A band-filling lower bound for the Kondo lattice model on the checkerboard lattice at n = 1

Spin-½ electrons move on an infinite two-dimensional lattice with sites A and B in each cell. Each site i also has a localized spin ½, labelled i′. Each cell's bonds, with the far end's cell offset in brackets, are of two types:
  α (sides): A–B, A–B(1,0), B–A(0,1), A–B(1,−1), with t = 1
  β (diagonals): A–A(1,0), B–B(0,1), with t = 0.25
Each site has six bonds.

  H = −Σ_bonds t T_ij + Σ_sites J_K S_i·S_i′,

with T_ij = Σ_σ (c†_iσ c_jσ + h.c.), n_i = n_i↑ + n_i↓ and S_i the spin at i. Here J_K = 1.5. There is n = 1 electron per site, and e is the ground-state energy per site. How well does Pauli's principle for composite fermions bound e?

Bounds are rounded outwards (lower ones down, upper ones up). Gaps and percentages come from the printed numbers.

All sites are equivalent, so a ground state averaged over lattice symmetries and spin rotations has ⟨n_iσ⟩ = 1/2. Let F_i = (S_i′·σ)c_i, with σ the Pauli matrices, and y = S_i·S_i′. Summed over spin, c†F = 2y and F†F = (3/4)n_i − 2y. The mean anticommutators are 1 for c and 3/4 − 2⟨y⟩ for F, with no cross term, and ⟨y⟩ ≥ −3/4 makes the latter at most 9/4. For any μ and λ, H − (μ − 3λ/4)N is a quadratic form in (c, F), and each level ε of the hopping matrix gives it the block [[ε − μ, 0.375 + λ/2], [0.375 + λ/2, λ]]. Since 0 ≤ A†A ≤ {A, A†} for any sum A of these operators, the matching block of occupations lies between 0 and diag(1, 9/4). Its least energy f is the sum of the negative eigenvalues of that diagonal matrix times the form's block. They solve E² − τE + D = 0, with τ the product's trace and D its determinant. With both spins,
  e ≥ μ − 0.75λ + 2 avg f(ε),
where avg is the mean over the levels.

At wave vector k the levels solve ε² + (0.5 cos k₁ + 0.5 cos k₂)ε − 4 − 4 cos k₁ − 4 cos k₂ − 1.875 cos(k₁ + k₂) − 1.875 cos(k₁ − k₂) = 0. Let w sum the products of t over the walks of j steps from A to each site. By j:
    1: 1 on B(0,−1), B, B(1,−1), B(1,0); 0.25 on A(−1,0), A(1,0). Σw² = 4.125.
    2: 4.125 on A; 2 on 4 sites; 1 on 4 sites; 0.5 on 4 sites; 0.25 on 8 sites; 0.0625 on A(−2,0), A(2,0). Σw² = 4931/128.
The moment M_j = avg ε^j is (−1)^j w at the start, and M_2j = Σw². These and longer walks give M_1 = 0, M_2 = 4.125, M_3 = −3, M_4 = 4931/128, M_5 = −61.5625, M_6 ≈ 472.29, M_7 ≈ −1118.9 and M_8 ≈ 6673.8. Numbers marked ≈ are rounded from exact fractions, which the later steps use.

A site's |t| add up to 4.5, so x = ε/4.5 lies in [−1, 1], and any polynomial p(x) ≤ f there gives a bound. It suffices that p ≤ 0, p ≤ τ and p² − τp + D ≥ 0, which exact root isolation confirms. The mean of x^j is M_j/4.5^j, shown rounded where it is long.
  μ = −0.2, λ = 0.1: τ = ε + 0.425, D = 0.225ε − 2313/6400, p = −2.271x² + 2.228x − 0.547, and −0.275 + 2(−0.547 − 2.271 × 11/54) gives e ≥ −2.2943.
  μ = −0.1, λ = 0.1: τ = ε + 0.325, D = 0.225ε − 2457/6400, p = 1.247x⁴ − 0.157x³ − 2.976x² + 2.399x − 0.516, and −0.175 + 2(−0.516 − 2.976 × 11/54 − 0.157 × (−8/243) + 1.247 × 0.093945) gives e ≥ −2.1749.
  μ = 0, λ = 0.1: τ = ε + 0.225, D = 0.225ε − 2601/6400, p = −1.312x⁶ + 0.547x⁵ + 2.784x⁴ − 0.793x³ − 3.287x² + 2.595x − 0.548, and −0.075 + 2(−0.548 − 3.287 × 11/54 − 0.793 × (−8/243) + 2.784 × 0.093945 + 0.547 × (−0.033362) − 1.312 × 0.056876) gives e ≥ −2.1206.
For the last, with each entry rounded from its exact value:
ε | τ | D | roots | f | p
−4.5 | −4.275 | −1.419 | −4.585, 0.310 | −4.585 | −4.712
−3.375 | −3.150 | −1.166 | −3.485, 0.335 | −3.485 | −3.491
−2.25 | −2.025 | −0.913 | −2.405, 0.380 | −2.405 | −2.432
−1.125 | −0.900 | −0.660 | −1.378, 0.478 | −1.378 | −1.380
0 | 0.225 | −0.406 | −0.535, 0.760 | −0.535 | −0.548
1.125 | 1.350 | −0.153 | −0.105, 1.455 | −0.105 | −0.106
2.25 | 2.475 | 0.100 | 0.041, 2.434 | 0 | −0.001
3.375 | 3.600 | 0.353 | 0.101, 3.499 | 0 | −0.008
4.5 | 4.725 | 0.606 | 0.132, 4.593 | 0 | −0.014

Upper bounds come from trial states. Uncorrelated sites, filled at random so as to minimize just the on-site terms, have energy −1.125. A Fermi sea among frozen local spins (hardly any net spin) gives e ≤ −1.7322. Separate strips holding 2/3 of the bonds, in matrix-product states of bond dimension 120, give e ≤ −1.7478. A gap is the distance from a lower bound to −1.7478, relative to the energy −1.125 + 1.7478 = 0.6228 gained over the uncorrelated sites.

Higher degrees use longer walks:
highest degree allowed | μ | λ | lower bound | gap | seconds
2 | −0.2 | 0.1 | −2.2943 | 88% | 0.2
4 | −0.1 | 0.1 | −2.1749 | 69% | 0.1
6 | 0 | 0.1 | −2.1206 | 60% | 0.1
8 | 0.02 | 0.09 | −2.1094 | 58% | 0.1
12 | 0.06 | 0.07 | −2.0985 | 56% | 0.2
16 | 0.06 | 0.07 | −2.0981 | 56% | 0.3
24 | 0.06 | 0.07 | −2.0976 | 56% | 0.8

Bounding the two parts of H separately gives −1.6800 for the free band (at degree 24) and −1.125 for the on-site term, or −2.8050 together, a gap of 170%. The table's last row closes 67% of that. With λ = 0, which leaves out the identity for F†F, degree 24 gives −2.1291 in place of −2.0976.

Anderson's bound instead spreads one cell of H − μN over equivalent terms of an operator h on the sites A01 B10 A11 B11, numbered from 1, and takes its lowest level over all particle numbers. Sites are named by position, so B10 is site B of cell (1,0). The best weights, at μ = 0, round to
  h = −4(T_12 + T_14 + T_23 + T_34)/4 − 0.5(T_13 + T_24)/2 + 3(S_1·S_1′ + S_2·S_2′ + S_3·S_3′ + S_4·S_4′)/4.
With 0, 1, 2, … electrons the lowest levels are about 0.00, −2.57, −4.61, −4.80, −4.921, −4.37, −3.70, −2.09, 0.00. The proved minimum gives e ≥ −4.9208/2 = −2.4604.
Below, n varies, and new upper bounds are from mean-field states.
n | separate parts | degree 24 | cluster | upper bound
1/4 | −1.1844 | −1.0076 | −1.2869 | −0.9118
1/2 | −1.9866 | −1.6169 | −2.3030 | −1.4421
3/4 | −2.5054 | −1.9612 | −2.3986 | −1.6850
1 | −2.8050 | −2.0976 | −2.4604 | −1.7478
The cluster never beats the degree-24 bound here.

Result: −2.0976 ≤ e ≤ −1.7478, a gap of 56%. The lower bound comes from band filling at degree 24, by a separate certificate that is not shown. The best mean-field energy found, −1.7322, is too high by 0.0156 to 0.3654.